Matching powers in a factorization for a hindered plane rotor

(a) A plane rotor has H = −d²/dθ² + V with V = −31/32 + (3/4) cos θ − cos 2θ + (1/4) cos 3θ − (1/32) cos 4θ, on 2π-periodic functions and in units of its rotational constant. E₀ is its lowest energy. Choose the factorization so as to cancel as much of V as possible. Does it give E₀ exactly?
(b) As in (a), with V = −11/8 + (3/2) cos θ − (3/2) cos 2θ + (1/2) cos 3θ − (1/8) cos 4θ.
(c) As in (a), with V = −55/32 + (5/4) cos θ − 2 cos 2θ + (3/4) cos 3θ − (9/32) cos 4θ.

Bounds are rounded outwards (lower ones down, upper ones up). Gaps and percentages come from the rounded numbers as printed.

(a) The ground state has no node, so work among states even in θ. With c = cos θ ∈ [−1, 1], V = −c⁴/4 + c³ − 7c²/4.

For real W(θ), integrating ‖ψ′ + Wψ‖² by parts gives H = A†A + U, with A = d/dθ + W and U = V + W′ − W². As A†A ≥ 0, E₀ ≥ inf U, and a number lies under U if the difference can be written with no negative term. Take W = (ac + b) sin θ, and cancel the coefficients in U of
  c⁴: a² − 1/4 = 0, take a = 1/2
  c³: 2ab + 1 = b + 1 = 0, so b = −1

With W = (c/2 − 1) sin θ,
  W′ = c² − c − 1/2 and W² = −c⁴/4 + c³ − 3c²/4 − c + 1
  U = −3/2
is constant. A annihilates χ = exp(−∫W), and χ is smooth and bounded. So E₀ = −3/2 exactly.

For comparison: take ψ = 1 − 3c/2 + c², so that ψ′ = (3/2 − 2c) sin θ. Averaging over the normalized measure, ⟨cⁿ⁺²⟩/⟨cⁿ⟩ = (n + 1)/(n + 2) and odd moments vanish, so ⟨c²⟩ = 1/2, ⟨c⁴⟩ = 3/8, ⟨c⁶⟩ = 5/16 and ⟨c⁸⟩ = 35/128. Then
  norm = ⟨c⁴ − 3c³ + 17c²/4 − 3c + 1⟩ = 3/8 + 17/8 + 1 = 7/2
  kinetic = ⟨−4c⁴ + 6c³ + 7c²/4 − 6c + 9/4⟩ = −3/2 + 7/8 + 9/4 = 13/8
  potential = ⟨−c⁸/4 + 7c⁷/4 − 93c⁶/16 + 41c⁵/4 − 171c⁴/16 + 25c³/4 − 7c²/4⟩ = −35/512 − 465/256 − 513/128 − 7/8 = −3465/512
and E₀ ≤ (13/8 − 3465/512)/(7/2) = −2633/1792 < −1.4693. That is too high by 2.0% of the zero-point energy (1.50).

(b) With c = cos θ ∈ [−1, 1], V = −c⁴ + 2c³ − 2c².

Take W = (ac + b) sin θ, and cancel the coefficients in U of
  c⁴: a² − 1 = 0, take a = 1
  c³: 2ab + 2 = 2b + 2 = 0, so b = −1

With W = (c − 1) sin θ,
  W′ = 2c² − c − 1 and W² = −c⁴ + 2c³ − 2c + 1
  U = c − 2
  U + 3 = c + 1 ≥ 0
so E₀ ≥ −3, though not with equality, as U isn't constant.

It pays to cancel less. For W = (4c/5 − 27/20) sin θ,
  W′ = 8c²/5 − 27c/20 − 4/5 and W² = −16c⁴/25 + 54c³/25 − 473c²/400 − 54c/25 + 729/400
  U = −9c⁴/25 − 4c³/25 + 313c²/400 + 81c/100 − 1049/400
  U + 57/20 = (c + 1)[(c + 1/2)²(367/800 − 9c/25) + (81/800)(c + 19/18)²] ≥ 0
so E₀ ≥ −57/20 = −2.85.

Upper bound. The mean energy of any trial state is at least E₀. Take ψ = 1 − c, so that ψ′ = sin θ. Averaging over the normalized measure, ⟨cⁿ⁺²⟩/⟨cⁿ⟩ = (n + 1)/(n + 2) and odd moments vanish, so ⟨c²⟩ = 1/2, ⟨c⁴⟩ = 3/8 and ⟨c⁶⟩ = 5/16. Then
  norm = ⟨c² − 2c + 1⟩ = 1/2 + 1 = 3/2
  kinetic = ⟨−c² + 1⟩ = −1/2 + 1 = 1/2
  potential = ⟨−c⁶ + 4c⁵ − 7c⁴ + 6c³ − 2c²⟩ = −5/16 − 21/8 − 1 = −63/16
and E₀ ≤ (1/2 − 63/16)/(3/2) = −55/24 < −2.291.

A more flexible state does better. Take ψ = 1 − 3c + 3c², so that ψ′ = (3 − 6c) sin θ. With ⟨c⁸⟩ = 35/128 as well,
  norm = ⟨9c⁴ − 18c³ + 15c² − 6c + 1⟩ = 27/8 + 15/2 + 1 = 95/8
  kinetic = ⟨−36c⁴ + 36c³ + 27c² − 36c + 9⟩ = −27/2 + 27/2 + 9 = 9
  potential = ⟨−9c⁸ + 36c⁷ − 69c⁶ + 72c⁵ − 43c⁴ + 14c³ − 2c²⟩ = −315/128 − 345/16 − 129/8 − 1 = −5267/128
and E₀ ≤ (9 − 5267/128)/(95/8) = −823/304 < −2.707.

So −2.850 ≤ E₀ ≤ −2.707, a gap of 6.6% of the zero-point energy (2.17). Numerically (uncertified) E₀ ≈ −2.8283. On the same scale the lower bounds −3.000 and −2.850 miss it by 7.9% and 1.0%, and the upper bounds −2.291 and −2.707 by 25% and 5.6%.

(c) With c = cos θ ∈ [−1, 1], V = −9c⁴/4 + 3c³ − 7c²/4 − c.

Take W = (ac + b) sin θ, and cancel the coefficients in U of
  c⁴: a² − 9/4 = 0, take a = 3/2
  c³: 2ab + 3 = 3b + 3 = 0, so b = −1

With W = (3c/2 − 1) sin θ,
  W′ = 3c² − c − 3/2 and W² = −9c⁴/4 + 3c³ + 5c²/4 − 3c + 1
  U = c − 5/2
  U + 7/2 = c + 1 ≥ 0
so E₀ ≥ −7/2 = −3.5, though not with equality, as U isn't constant.

It pays to cancel less. For W = (11c/8 − 5/4) sin θ,
  W′ = 11c²/4 − 5c/4 − 11/8 and W² = −121c⁴/64 + 55c³/16 + 21c²/64 − 55c/16 + 25/16
  U = −23c⁴/64 − 7c³/16 + 43c²/64 + 19c/16 − 47/16
  U + 2114/625 = (c + 4/5)²[(c + 1)(159/320 − 23c/64) + 37/200] + (17/2000)(c + 1) ≥ 0
so E₀ ≥ −2114/625 > −3.383.

Upper bound. Take ψ = 1 − c, so that ψ′ = sin θ. Averaging over the normalized measure, ⟨cⁿ⁺²⟩/⟨cⁿ⟩ = (n + 1)/(n + 2) and odd moments vanish, so ⟨c²⟩ = 1/2, ⟨c⁴⟩ = 3/8 and ⟨c⁶⟩ = 5/16. Then
  norm = ⟨c² − 2c + 1⟩ = 1/2 + 1 = 3/2
  kinetic = ⟨−c² + 1⟩ = −1/2 + 1 = 1/2
  potential = ⟨−9c⁶/4 + 15c⁵/2 − 10c⁴ + 11c³/2 + c²/4 − c⟩ = −45/64 − 15/4 + 1/8 = −277/64
and E₀ ≤ (1/2 − 277/64)/(3/2) = −245/96 < −2.552.

A more flexible state does better. Take ψ = 1 − 4c + 4c², so that ψ′ = (4 − 8c) sin θ. With ⟨c⁸⟩ = 35/128 as well,
  norm = ⟨16c⁴ − 32c³ + 24c² − 8c + 1⟩ = 6 + 12 + 1 = 19
  kinetic = ⟨−64c⁴ + 64c³ + 48c² − 64c + 16⟩ = −24 + 24 + 16 = 16
  potential = ⟨−36c⁸ + 120c⁷ − 178c⁶ + 130c⁵ − 145c⁴/4 − 7c³ + 25c²/4 − c⟩ = −315/32 − 445/8 − 435/32 + 25/8 = −1215/16
and E₀ ≤ (16 − 1215/16)/19 = −959/304 < −3.154.

So −3.383 ≤ E₀ ≤ −3.154, a gap of 8.7% of the zero-point energy (2.64). Numerically (uncertified) E₀ ≈ −3.3566. On the same scale the lower bounds −3.500 and −3.383 miss it by 5.4% and 1.0%, and the upper bounds −2.552 and −3.154 by 30% and 7.7%.